Quantum Max Cut on a graph with 14 vertices and 27 edges

On 14 qubits, hᵢⱼ = (1 − SWAPᵢⱼ)/2 projects on a singlet. Bound the top eigenvalue λ of Σ hᵢⱼ over the 27 edges 1–2, 1–8, 1–11, 2–3, 2–9, 2–14, 3–4, 3–9, 3–13, 4–5, 4–6, 5–6, 5–10, 6–7, 7–8, 7–9, 7–12, 8–9, 8–13, 9–10, 9–11, 10–11, 10–14, 11–12, 12–13, 12–14, 13–14.

Bounds are rounded outwards (lower ones down, upper ones up). Percentages come from the printed bounds, and the share of λ that the matching achieves is rounded down.

Any state's score bounds λ from below. A maximum cut, {1,4,5,7,9,11,13,14} | {2,3,6,8,10,12}, misses 1–11, 2–3, 4–5, 7–9, 9–11, 13–14, and scores 21/2 as a product state. Singlets on the matching 1–11, 2–14, 3–13, 4–6, 5–10, 7–12, 8–9 leave 1/4 on the other edges, and score 7 + 20/4 = 12.

From above, a star of d edges has Σh ≤ (d+1)/2, so the positive parts of 2⟨h⟩ − 1 form a fractional matching. Its dual, yᵢ + yⱼ ≥ 1 with y = 1/2 on every vertex, gives λ ≤ (27 + 7)/2 = 17.

Squares of Hermitian operators are nonnegative, and expand by h² = h and {hᵢⱼ, hᵢₖ} = (hᵢⱼ + hᵢₖ − hⱼₖ)/2. Images are under the 3 symmetries generated by (2 11 8)(3 10 7)(4 5 6)(12 13 14).
  (10 − 5(h₁,₂ + h₂,₁₄) − 2h₂,₃ − 4h₂,₉)² = 100 − 47.5(h₁,₂ + h₂,₁₄) − 22h₂,₃ − 40h₂,₉ − 5(h₁,₃ + h₃,₁₄) − 10(h₁,₉ + h₉,₁₄) − 12.5h₁,₁₄ − 4h₃,₉, weight 2, 3 images
  (10 − 2h₂,₃ − 5(h₃,₄ + h₃,₁₃) − 4h₃,₉)² = 100 − 22h₂,₃ − 47.5(h₃,₄ + h₃,₁₃) − 40h₃,₉ − 5(h₂,₄ + h₂,₁₃) − 4h₂,₉ − 10(h₄,₉ + h₉,₁₃) − 12.5h₄,₁₃, weight 2, 3 images
  (3 − 2(h₂,₃ + h₂,₉ + h₃,₉))² = 9 − 6(h₂,₃ + h₂,₉ + h₃,₉), weight 1, 3 images
  (3 − 2(h₄,₅ + h₄,₆ + h₅,₆))² = 9 − 6(h₄,₅ + h₄,₆ + h₅,₆), weight 16
  (3 − 2(h₁₂,₁₃ + h₁₂,₁₄ + h₁₃,₁₄))² = 9 − 6(h₁₂,₁₃ + h₁₂,₁₄ + h₁₃,₁₄), weight 16
The weighted sum is ≥ 0, with constant 3×2×100 + 3×2×100 + 3×9 + 16×9 + 16×9 = 1515. Dropping non-edges, each coefficient of −h should reach 95:
  1–2, 1–8, 1–11: 2×47.5 = 95
  2–3, 7–8, 10–11: 2×2×22 + 6 = 94, short by 1 each
  2–9, 8–9, 9–11: 2×40 + 2×4 + 6 = 94, short by 1 each
  2–14, 8–13, 11–12: 2×47.5 = 95
  3–4, 5–10, 6–7: 2×47.5 = 95
  3–9, 7–9, 9–10: 2×4 + 2×40 + 6 = 94, short by 1 each
  3–13, 7–12, 10–14: 2×47.5 = 95
  4–5, 4–6, 5–6: 16×6 = 96
  12–13, 12–14, 13–14: 16×6 = 96
Since h ≤ 1, λ ≤ (1515 + 9)/95 < 16.0422.

Diagonalization certifies 14.0234 ≤ λ ≤ 14.0235. Measured from the lower end, the stars are 21% off and these squares 14%. At level k of a hierarchy, a semidefinite program finds the best sum of squares of degree-k polynomials in Paulis or swaps:
  Pauli level 1 (31 moments): λ ≤ 19.7773, 41% off
  swap level 1 (1032 moments, 0.7 s): λ ≤ 14.8324, 5.8% off
  Pauli level 2 (1032 moments, 2 s): λ ≤ 14.4628, 3.1% off

Uncertified ⟨h⟩ at swap level 1 (in brackets, one of several top eigenstates, symmetrized), for one edge of each symmetry class: 0.62 (0.60) on 1–2, 0.43 (0.36) on 2–3, 0.55 (0.58) on 2–9, 0.62 (0.55) on 2–14, 0.74 (0.72) on 3–4, 0.41 (0.35) on 3–9, 0.60 (0.64) on 3–13, 0.49 (0.46) on 4–5, 0.48 (0.42) on 12–13. The relaxation puts 24.005 on the 78 pairs within {2…14}, where a total spin ≥ 1/2 allows (13 − 1)(13 + 3)/8 = 24. That constraint alone gains almost nothing.

By the printed squares alone, the matching achieves 12/16.0422 ≥ 74.8% of λ.